Driven two-photon Jaynes–Cummings model: third level of a sector

A doublet (σz = ±1, σ₊ = σ₋† = |↑⟩⟨↓|) couples to an untruncated oscillator a. In units of a's quantum,
H = a†a + 0.25σz + 0.6(a²σ₊ + a†²σ₋) + 1.5(σ₊ + σ₋).
Enclose the third-lowest eigenvalue E among the states that H connects to |0,↓⟩ (no quanta).

Bounds are rounded outwards (lower ones down, upper ones up). Gaps come from the printed numbers.

a²σ₊ annihilates |0,↓⟩, and σ₊ and a†²σ₋ alternately generate |0,↓⟩, |0,↑⟩, |2,↓⟩, |2,↑⟩, |4,↓⟩, …. In this chain d(n) = ⟨n|H|n⟩ and β(n) = ⟨n−1|H|n⟩², counting sites from 0.
|2j,↓⟩: d(2j) = 2j − 0.25, β(2j) = 0.36(2j)(2j−1).
|2j,↑⟩: d(2j+1) = 2j + 0.25, β(2j+1) = 2.25.
Thus d = −0.25, 0.25, 1.75, 2.25, 3.75, 4.25, 5.75, 6.25, … and β = 0, 2.25, 0.72, 2.25, 4.32, 2.25, 10.8, 2.25, ….

For any weight q > 0, a link can lower the energy by at most qψ(n)² + (β/q)ψ(n−1)², by a completed square. So H ≥ diag R, with R(n) = d(n) − q(n) − β(n+1)/q(n+1) and q(0) = 0. For the tail, q(2j) = 0.625(2j) and q(2j+1) = 1.25 give
R(2j) = 2j − 0.25 − 0.625(2j) − 1.8 = 0.75j − 2.05,
R(2j+1) = 2j + 0.25 − 1.25 − 0.576(2j+1) = 0.848j − 1.576.
Beyond site 13, R(n) ≥ R(14) = 3.2 ≥ x = 0.859, so there the pivots of H − x, eliminated inwards by p(n) = d(n) − x − β(n+1)/p(n+1), are at least q(n). From q(14) = 8.75, rounding down:
p(13): 11.391 − 65.52/8.75 → 3.903
p(12): 10.891 − 2.25/3.903 → 10.314
p(11): 9.391 − 47.52/10.314 → 4.783
p(10): 8.891 − 2.25/4.783 → 8.42
p(9): 7.391 − 32.4/8.42 → 3.543
p(8): 6.891 − 2.25/3.543 → 6.255
p(7): 5.391 − 20.16/6.255 → 2.167
p(6): 4.891 − 2.25/2.167 → 3.852
p(5): 3.391 − 10.8/3.852 → 0.587
p(4): 2.891 − 2.25/0.587 → −0.943
p(3): 1.391 + 4.32/0.943 → 5.972
p(2): 0.891 − 2.25/5.972 → 0.514
p(1): −0.609 − 0.72/0.514 → −2.01
p(0): −1.109 + 2.25/2.01 → 0.01
With two negative pivots, Sylvester's law of inertia allows at most two levels below x, so E ≥ 0.859.

Cutting the chain after site 13 can only raise each level (Ritz). At x = 0.861, rounding up:
p(13): 11.389 → 11.389
p(12): 10.889 − 2.25/11.389 → 10.692
p(11): 9.389 − 47.52/10.692 → 4.945
p(10): 8.889 − 2.25/4.945 → 8.434
p(9): 7.389 − 32.4/8.434 → 3.548
p(8): 6.889 − 2.25/3.548 → 6.255
p(7): 5.389 − 20.16/6.255 → 2.166
p(6): 4.889 − 2.25/2.166 → 3.851
p(5): 3.389 − 10.8/3.851 → 0.585
p(4): 2.889 − 2.25/0.585 → −0.957
p(3): 1.389 + 4.32/0.957 → 5.904
p(2): 0.889 − 2.25/5.904 → 0.508
p(1): −0.611 − 0.72/0.508 → −2.028
p(0): −1.111 + 2.25/2.028 → −0.001
Three are negative, so E < 0.861.

Likewise, with more digits and enough sites to converge, for levels 1 to 4:
level | uncoupled | lower | upper
1 | −0.25 | −1.6406 | −1.6405
2 | 0.25 | −0.2574 | −0.2573
3 | 1.75 | 0.8604 | 0.8605
4 | 2.25 | 1.4442 | 1.4443
Levels 3 and 4 stay at least 0.583 apart.

Levels 2 to 4 have the mean spacing D ≈ 0.851. Each row is a separate certificate, whose pivots keep more digits than the worked ones.
last site kept | lower (pivots) | upper (chain cut there) | gap/D | time
2 | −0.73 (tail) | 2.34 | 3.6 | 3 ms
4 | 0.12 (tail) | 1.38 | 1.5 | 3 ms
7 | 0.72 | 1.00 | 0.33 | 3 ms
10 | 0.851 | 0.863 | 0.014 | 4 ms
13 | 0.860433 | 0.860499 | 7.8e-5 | 5 ms
17 | 0.860471400 | 0.860471418 | 2.1e-8 | 3 ms
(tail): set by the least R further out.

The uncertified eigenvector's largest weights are 29% on |4,↑⟩, 21% on |6,↓⟩ and 14% on |2,↓⟩, with ⟨a†a⟩ ≈ 4.00 and ⟨σz⟩ ≈ −0.088.